A wire network of eight cells at flux 1/3 per square

1 2 · · 3
4 5 6 7 8

Equal digits mark the unit squares of one cell, and thin wires follow the cells' outlines. With f = 1/3 flux quanta per square, bound the lowest eigenvalue λ of (−i d/ds − a)², where a is the vector potential along a wire and junctions are Kirchhoff. In a superconductor, λ sets the Little–Parks shift of Tc.

Bounds are rounded outwards (lower ones down, upper ones up). Percentages come from the printed bounds.

From the picture's lower left corner, the junctions are at A(1, 2), B(0, 1), C(1, 1), D(2, 1), E(3, 1), F(4, 1), G(5, 1), H(1, 0), I(2, 0), J(3, 0), K(4, 0). A ring of length P whose flux is δ from an integer costs at least (2πδ/P)². Share out each wire's kinetic energy among rings:

cells enclosed | wires | P | flux | level | share | share×level ≥
1 | AB AC BC | 4 | 1/3 | π²/36 | 1/2 | 0.137
2 | AC AD CD | 4 | 1/3 | π²/36 | 1/2 | 0.137
3 | FG FG′ | 4 | 1/3 | π²/36 | 1/2 | 0.137
4 | BC BH CH | 4 | 1/3 | π²/36 | 1/2 | 0.137
5 | CD CH DI HI | 4 | 1/3 | π²/36 | 1/2 | 0.137
6 | DE DI EJ IJ | 4 | 1/3 | π²/36 | 1/2 | 0.137
7 | EF EJ FK JK | 4 | 1/3 | π²/36 | 1/2 | 0.137
8 | FG FK GK | 4 | 1/3 | π²/36 | 1/2 | 0.137
1, 2, 3, 4, 5, 6, 7, 8 | AB AD BH DE EF FG′ GK HI IJ JK | 16 | 8/3 | π²/576 | 1/2 | 0.008

No wire's shares may exceed 1 in all, and each wire collects share×level from every ring through it. The phase θ is for later.

wire | cells beside it | ℓ | θ = 2πf∫x dy | share used | cost per probability
AB | 1 | 2 | 0 | 1 | 0.137 + 0.008 = 0.145
AC | 1, 2 | 1 | −2π/3 | 1 | 0.137 + 0.137 = 0.274
AD | 2 | 2 | −4π/3 | 1 | 0.137 + 0.008 = 0.145
BC | 1, 4 | 1 | 0 | 1 | 0.137 + 0.137 = 0.274
BH | 4 | 2 | 0 | 1 | 0.137 + 0.008 = 0.145
CD | 2, 5 | 1 | 0 | 1 | 0.137 + 0.137 = 0.274
CH | 4, 5 | 1 | −2π/3 | 1 | 0.137 + 0.137 = 0.274
DE | 6 | 1 | 0 | 1 | 0.137 + 0.008 = 0.145
DI | 5, 6 | 1 | −4π/3 | 1 | 0.137 + 0.137 = 0.274
EF | 7 | 1 | 0 | 1 | 0.137 + 0.008 = 0.145
EJ | 6, 7 | 1 | −2π | 1 | 0.137 + 0.137 = 0.274
FG | 3, 8 | 1 | 0 | 1 | 0.137 + 0.137 = 0.274
FG′ | 3 | 3 | −2π/3 | 1 | 0.137 + 0.008 = 0.145
FK | 7, 8 | 1 | −8π/3 | 1 | 0.137 + 0.137 = 0.274
GK | 8 | 2 | −10π/3 | 1 | 0.137 + 0.008 = 0.145
HI | 5 | 1 | 0 | 1 | 0.137 + 0.008 = 0.145
IJ | 6 | 1 | 0 | 1 | 0.137 + 0.008 = 0.145
JK | 7 | 1 | 0 | 1 | 0.137 + 0.008 = 0.145

The cheapest wire bounds the whole, so λ ≥ 0.145, set by AB, AD, BH, DE, EF, FG′, GK, HI, IJ and JK. From above, London's trial state has constant modulus. If its phase winds (0, 0, 0, 0, 1, 0, 0, 1) times around the cells, its loop currents 2πj obey Kirchhoff's equations, with lengths as resistances and winding − flux as the source:

4j₁ − j₂ − j₄ = −1/3
−j₁ + 4j₂ − j₅ = −1/3
4j₃ − j₈ = −1/3
−j₁ + 4j₄ − j₅ = −1/3
−j₂ − j₄ + 4j₅ − j₆ = 1 − 1/3
−j₅ + 4j₆ − j₇ = −1/3
−j₆ + 4j₇ − j₈ = −1/3
−j₃ − j₇ + 4j₈ = 1 − 1/3

Thus j ≈ (−0.12810, −0.08953, −0.04895, −0.08953, 0.10330, −0.07439, −0.06755, 0.13754), and Σj×(right side) ≈ 0.3266. Times 4π², over the total length 24, this gives λ ≤ 0.5373. The windings (0, 0, 0, 0, 1, 0, 1, 0) give the next-lowest value, 0.5566.

Solving on each wire gives an exact count. The levels below k² number Σ⌊kℓ/π⌋ plus the negative pivots of the Hermitian matrix with diagonal Σ cot kℓ and off-diagonals −Σexp(iθ)/sin kℓ.

Here every kℓ is below π, so only the pivots count.

k | pivots, A to K | count
0.6614 | 1.79, 1.20, 1.99, 2.95, 2.95, 2.52, 0.279, 1.46, 1.32, 0.549, 0.012 | 0
0.6615 | 1.79, 1.20, 1.98, 2.95, 2.95, 2.52, 0.278, 1.46, 1.32, 0.542, −0.00039 | 1

The count gives 0.43744 ≤ λ ≤ 0.43759. The rings reach 33% of that upper bound, and London's exceeds it by 23%.

The three methods at this and other fields:

flux f | rings' bound, best shares | λ | London's bound | windings
1/16 | 0.0151 | 0.0264 to 0.0265 | 0.0267 | (0, 0, 0, 0, 0, 0, 0, 0)
1/8 | 0.0578 | 0.102 to 0.103 | 0.107 | (0, 0, 0, 0, 0, 0, 0, 0)
3/16 | 0.120 | 0.210 to 0.211 | 0.240 | (0, 0, 0, 0, 0, 0, 0, 0)
1/4 | 0.206 | 0.320 to 0.321 | 0.406 | (0, 0, 0, 0, 1, 0, 0, 0)
1/3 | 0.145 | 0.43744 to 0.43759 | 0.538 | (0, 0, 0, 0, 1, 0, 0, 1)
3/8 | 0.182 | 0.451 to 0.452 | 0.572 | (1, 0, 0, 0, 1, 0, 0, 1)
1/2 | 0.308 | 0.426 to 0.427 | 0.555 | (0, 1, 0, 1, 0, 1, 0, 1)